Heisenberg network of six spins with a mode that stretches one bond and shortens another

With Pauli matrices X, Y, Z, and no cut-off on the quanta, whose energy is the unit,
H = h + a†a + gV(a + a†), g = 0.5,
h = 0.5(X₁X₂ + Y₁Y₂ + Z₁Z₂ + X₂X₃ + Y₂Y₃ + Z₂Z₃ + X₂X₄ + Y₂Y₄ + Z₂Z₄ + X₂X₅ + Y₂Y₅ + Z₂Z₅ + X₂X₆ + Y₂Y₆ + Z₂Z₆ + X₃X₄ + Y₃Y₄ + Z₃Z₄ + X₃X₅ + Y₃Y₅ + Z₃Z₅ + X₃X₆ + Y₃Y₆ + Z₃Z₆ + X₄X₅ + Y₄Y₅ + Z₄Z₅ + X₄X₆ + Y₄Y₆ + Z₄Z₆ + X₅X₆ + Y₅Y₆ + Z₅Z₆),
V = X₂X₅ + Y₂Y₅ + Z₂Z₅ − X₃X₄ − Y₃Y₄ − Z₃Z₄.
Enclose the lowest energy E.

Bounds, which may include a small safety margin, are rounded outwards (lower ones down, upper ones up). Gaps come from the printed numbers.

h has the lowest level −4.500. With |A|² = A†A, dropping |a + gV|² leaves h − 0.25V² ≥ −8.146, where
V² = 6 − 2(X₂X₅ + Y₂Y₅ + Z₂Z₅ + X₃X₄ + Y₃Y₄ + Z₃Z₄) − 2(X₂X₃X₄X₅ + X₂Y₃Y₄X₅ + X₂Z₃Z₄X₅ + Y₂X₃X₄Y₅ + Y₂Y₃Y₄Y₅ + Y₂Z₃Z₄Y₅ + Z₂X₃X₄Z₅ + Z₂Y₃Y₄Z₅ + Z₂Z₃Z₄Z₅).
The bound ignores the commutators
C = [h, V] = −i(X₁Y₂Z₅ − X₁Z₂Y₅ − Y₁X₂Z₅ + Y₁Z₂X₅ + Z₁X₂Y₅ − Z₁Y₂X₅),
D = [V, C] = −4(X₁X₂ + Y₁Y₂ + Z₁Z₂ − X₁X₅ − Y₁Y₅ − Z₁Z₅),
C†C = 6 − 2(X₁X₂ + Y₁Y₂ + Z₁Z₂ + X₁X₅ + Y₁Y₅ + Z₁Z₅ + X₂X₅ + Y₂Y₅ + Z₂Z₅).

Eigenstates have ⟨[H, Va]⟩ = ⟨(C − V)a − gV²⟩ = 0. Adding cg times this and its adjoint turns the square into |a + g(1 − c)V − gcC|², and leaves h − g²[(1 + c²)V² − c(1 − c)D + c²C†C]. Its lowest level, a lower bound on E for any c, is at least −8.128 at c = 0.02, −8.121 at 0.03, −8.114 at 0.05, −8.131 at 0.1 and −8.193 at 0.15 (near the best of eleven values tried, 30 ms in all). For c = 0.05 the operator is
h − 0.250625V² + 0.011875D − 0.000625C†C = −1.5075 + 0.45375(X₁X₂ + Y₁Y₂ + Z₁Z₂) + 0.04875(X₁X₅ + Y₁Y₅ + Z₁Z₅) + 0.5(X₂X₃ + Y₂Y₃ + Z₂Z₃ + X₂X₄ + Y₂Y₄ + Z₂Z₄ + X₂X₆ + Y₂Y₆ + Z₂Z₆ + X₃X₅ + Y₃Y₅ + Z₃Z₅ + X₃X₆ + Y₃Y₆ + Z₃Z₆ + X₄X₅ + Y₄Y₅ + Z₄Z₅ + X₄X₆ + Y₄Y₆ + Z₄Z₆ + X₅X₆ + Y₅Y₆ + Z₅Z₆) + 1.0025(X₂X₅ + Y₂Y₅ + Z₂Z₅) + 1.00125(X₃X₄ + Y₃Y₄ + Z₃Z₄) + 0.50125(X₂X₃X₄X₅ + X₂Y₃Y₄X₅ + X₂Z₃Z₄X₅ + Y₂X₃X₄Y₅ + Y₂Y₃Y₄Y₅ + Y₂Z₃Z₄Y₅ + Z₂X₃X₄Z₅ + Z₂Y₃Y₄Z₅ + Z₂Z₃Z₄Z₅).

The adiabatic bound works with the coordinate q = (a + a†)/2 instead. The zero-point energy of an oscillator of frequency κ gives a†a ≥ (1 − κ²)q² − (1 − κ)/2, and what is left can be minimized at each q. The lowest level of h + qV is concave in q, so it lies above its chords, and its slope is at most 4.1 in size. At q = −2.8, −2.4, …, 2.8 it is at least −15.262, −13.671, −12.083, −10.501, −8.927, −7.372, −5.863, −4.501, −5.217, −6.501, −7.989, −9.536, −11.106, −12.687, −14.274. With κ = 0.05 the worst piece is −4.173 + 3.955q + 0.9975q² − 0.475, at q ≈ −1.982, so E ≥ −8.569. A finer and wider grid gives −8.568 at κ = 0.05, and a coherent state at q = −2 gives E ≤ −8.082.

Ritz gives −5.802 with 1 quantum, −6.612 with 2, −7.491 with 4, −8.029 with 8 and −8.0869993 with 16. From below, E ≥ x if every 64×64 pivot Fₙ = h + n − x − (n + 1)g²VFₙ₊₁⁻¹V is positive, where a completed square shows Fₙ ≥ n/2 for large n. With that and Ritz at 35 quanta, E is in [−8.0870090, −8.0870088] (0.2 s). Relative to the shift from h's level (≈ 3.59) the gaps are 1.6% (square), 0.75% (commutator) and 13% (adiabatic).

uncertified means | h | V² | D | C†C
lowest level at c = 0 | −4.26 | 15.56 | 4.54 | 12.00
at c = 0.05 | −4.22 | 15.70 | 3.74 | 12.00
Ritz state, with ⟨a†a⟩ ≈ 3.9 | −4.16 | 15.83 | 2.77 | 12.00

As g varies, with the lower bounds on the left:
g | square | commutator (c) | adiabatic (κ) | E | coherent state
0.125 | −4.694 | −4.680 (0.15) | −4.951 (0.6) | [−4.666, −4.665] | −4.653
0.25 | −5.323 | −5.290 (0.1) | −5.670 (0.25) | [−5.255, −5.254] | −5.236
0.375 | −6.467 | −6.430 (0.1) | −6.857 (0.1) | [−6.394, −6.393] | −6.383
0.5 | −8.146 | −8.114 (0.05) | −8.568 (0.05) | [−8.088, −8.087] | −8.082
0.75 | −13.075 | −13.055 (0.03) | −13.537 (0.05) | [−13.041, −13.040] | −13.039
1 | −20.045 | −20.032 (0.02) | −20.523 (0) | [−20.024, −20.023] | −20.022